Which solvable potential comes closest to the exponential well?

In the continuum in three dimensions, H = −∇² + V(r) (ħ = 1, mass ½), with V(r) = −400e^(−r). With n radial nodes, bound the levels (n = 0, ℓ = 1), (n = 0, ℓ = 2), (n = 1, ℓ = 1) and (n = 2, ℓ = 0) by pointwise comparison with solvable potentials. Errors, in brackets, are relative to the binding energy.

Bounds are rounded outwards (lower ones down, upper ones up). Errors and the gap come from the printed numbers.

Let U be V plus the centrifugal term. If U − W ≥ c everywhere, min–max puts each level above c plus W's level, and U − W ≤ c puts it below. Each c is proved in interval arithmetic, for rounded parameters. Only some of the forms tried are listed. On each side the last is the best, leaving aside any that barely improves on a simpler one. Errors are measured from the middle of the node count's interval.

For n = 0, ℓ = 1, U = −400e^(−r) + 2/r², and a validated node count gives −238.044 < E < −238.043.
- The Coulomb form, W = s(s − 1)/r² − b/r, has the level −b²/(2n + 2s)². With s = 2 and b = 26.6: W = 2/r² − 26.6/r and U − W ≥ −207.7, tightest at r ≈ 0.30. Adding −(26.6/4)² ≈ −44.2 gives E ≥ −252 (5.9%).
- The Pöschl–Teller form, W = α²s(s − 1)/sinh²(αr) − α²b(b + 1) sech²(αr), has the level −α²(b − s − 2n)² if b > s + 2n. With α = 2, s = 1.87 and b = 6.15: W = 6.5076/sinh²(2r) − 175.89 sech²(2r) and U − W ≥ −165.707, tightest at r ≈ 0.45. Adding −(2·4.28)² ≈ −73.274 gives E ≥ −238.99 (0.40%).
- From below, the search found no gain from moving s away from 2 in the Coulomb form.
- The oscillator form, W = s(s − 1)/r² + b²r², has the level b(4n + 2s + 1). With s = 2 and b = 19.9: W = 2/r² + 396.01r² and U − W ≤ −330.37, tightest at r ≈ 0.35. Adding 19.9·5 ≈ 99.50 gives E ≤ −230.8 (3.0%).
- Pöschl–Teller, with α = 1.2, s = 2 and b = 15: W = 2.88/sinh²(1.2r) − 345.6 sech²(1.2r) and U − W ≤ 10.22, tightest at r ≈ 0.36. Adding −(1.2·13)² ≈ −243.36 gives E ≤ −233.1 (2.1%).
- The trigonometric Rosen–Morse form, W = s(s − 1)α²/sin²(αr) − bα cot(αr), has the level −b²/(2n + 2s)² + α²(n + s)² inside a wall at π/α. With α = 2.9, s = 2.57 and b = 29.9: W = 33.933509/sin²(2.9r) − 86.71 cot(2.9r) and U − W ≤ −258.01, tightest at r ≈ 0.19 and 0.45. Adding 7.453² − (29.9/5.14)² ≈ 21.71 gives E ≤ −236.3 (0.73%).
- From above, the search found no gain from moving s away from 2 in the oscillator form.
The gap is 1.1%. This is how far the two best curves lie from U:
r | 0.13 | 0.22 | 0.33 | 0.47 | 0.63
probability inside r | 2% | 15% | 49% | 85% | 98%
Pöschl–Teller, below | 3.20 | 0.29 | 0.61 | 0.04 | 3.72
trigonometric Rosen–Morse, above | 6.28 | 0.39 | 0.88 | 0.10 | 8.96

For n = 0, ℓ = 2, U = −400e^(−r) + 6/r², and a validated node count gives −201.188 < E < −201.187.
- Coulomb, with s = 3 and b = 44: W = 6/r² − 44/r and U − W ≥ −158.2, tightest at r ≈ 0.41. Adding −(44/6)² ≈ −53.8 gives E ≥ −212 (5.4%).
- Pöschl–Teller, with α = 1.6, s = 2.79 and b = 8.16: W = 12.784896/sinh²(1.6r) − 191.348736 sech²(1.6r) and U − W ≥ −127.92, tightest at r ≈ 0.55. Adding −(1.6·5.37)² ≈ −73.822 gives E ≥ −201.75 (0.28%).
- Oscillator, with s = 3 and b = 16.5: W = 6/r² + 272.25r² and U − W ≤ −310.11, tightest at r ≈ 0.46. Adding 16.5·7 ≈ 115.50 gives E ≤ −194.6 (3.3%).
- Pöschl–Teller, with α = 1.1, s = 3 and b = 15.8: W = 7.26/sinh²(1.1r) − 321.1824 sech²(1.1r) and U − W ≤ 1.02, tightest at r ≈ 0.45. Adding −(1.1·12.8)² ≈ −198.25 gives E ≤ −197.2 (2.0%).
- Trigonometric Rosen–Morse, with α = 2, s = 3.89 and b = 54.1: W = 44.9684/sin²(2r) − 108.2 cot(2r) and U − W ≤ −212.48, tightest at r ≈ 0.29 and 0.56. Adding 7.78² − (54.1/7.78)² ≈ 12.174 gives E ≤ −200.30 (0.44%).

For n = 1, ℓ = 1, U = −400e^(−r) + 2/r², and a validated node count gives −179.76 < E < −179.75.
- Coulomb, with s = 2 and b = 44.3: W = 2/r² − 44.3/r and U − W ≥ −157.5, tightest at r ≈ 0.41. Adding −(44.3/6)² ≈ −54.51 gives E ≥ −213 (18%).
- Pöschl–Teller, with α = 1.6, s = 1.84 and b = 8.63: W = 3.956736/sinh²(1.6r) − 212.753664 sech²(1.6r) and U − W ≥ −122.75, tightest at r ≈ 0.18 and 0.67. Adding −(1.6·4.79)² ≈ −58.74 gives E ≥ −181.5 (0.97%).
- Oscillator, with s = 2 and b = 14.3: W = 2/r² + 204.49r² and U − W ≤ −292.6, tightest at r ≈ 0.56. Adding 14.3·9 ≈ 128.7 gives E ≤ −163 (9.3%).
- Pöschl–Teller, with α = 1, s = 2 and b = 17.1: W = 2/sinh²(r) − 309.51 sech²(r) and U − W ≤ 1.83, tightest at r ≈ 0.55. Adding −(1·13.1)² ≈ −171.61 gives E ≤ −169.7 (5.6%).
- Trigonometric Rosen–Morse, with α = 2.1, s = 2.87 and b = 44.8: W = 23.668029/sin²(2.1r) − 94.08 cot(2.1r) and U − W ≤ −208.93, tightest at r ≈ 0.19 and 0.69. Adding 8.127² − (44.8/7.74)² ≈ 32.55 gives E ≤ −176.3 (1.9%).

For n = 2, ℓ = 0, U = −400e^(−r), and a validated node count gives −158.87 < E < −158.86.
- Coulomb, with s = 1 and b = 43.9: W = −43.9/r and U − W ≥ −158.4, tightest at r ≈ 0.41. Adding −(43.9/6)² ≈ −53.5 gives E ≥ −212 (33%).
- Pöschl–Teller, with α = 1.7, s = 0.92 and b = 8.57: W = −0.212704/sinh²(1.7r) − 237.023061 sech²(1.7r) and U − W ≥ −125.2, tightest at r ≈ 0.083 and 0.74. Adding −(1.7·3.65)² ≈ −38.502 gives E ≥ −163.8 (3.1%).
- Oscillator, with s = 1 and b = 12.4: W = 153.76r² and U − W ≤ −273.7, tightest at r ≈ 0.67. Adding 12.4·11 ≈ 136.4 gives E ≤ −137 (14%).
- Pöschl–Teller, with α = 0.96, s = 1 and b = 17.6: W = −301.694976 sech²(0.96r) and U − W ≤ 0.7, tightest at r ≈ 0.60 and ∞. Adding −(0.96·12.6)² ≈ −146.3 gives E ≤ −145 (8.7%).
- Trigonometric Rosen–Morse, with α = 2.1, s = 2.04 and b = 37.6: W = 9.356256/sin²(2.1r) − 78.96 cot(2.1r) and U − W ≤ −197.7, tightest at r ≈ 0.13 and 0.82. Adding 8.484² − (37.6/8.08)² ≈ 50.3 gives E ≤ −147 (7.5%).

By these comparisons, the step from (n = 0, ℓ = 2) up to (n = 1, ℓ = 1) is between 18.8 and 25.5, which proves their order.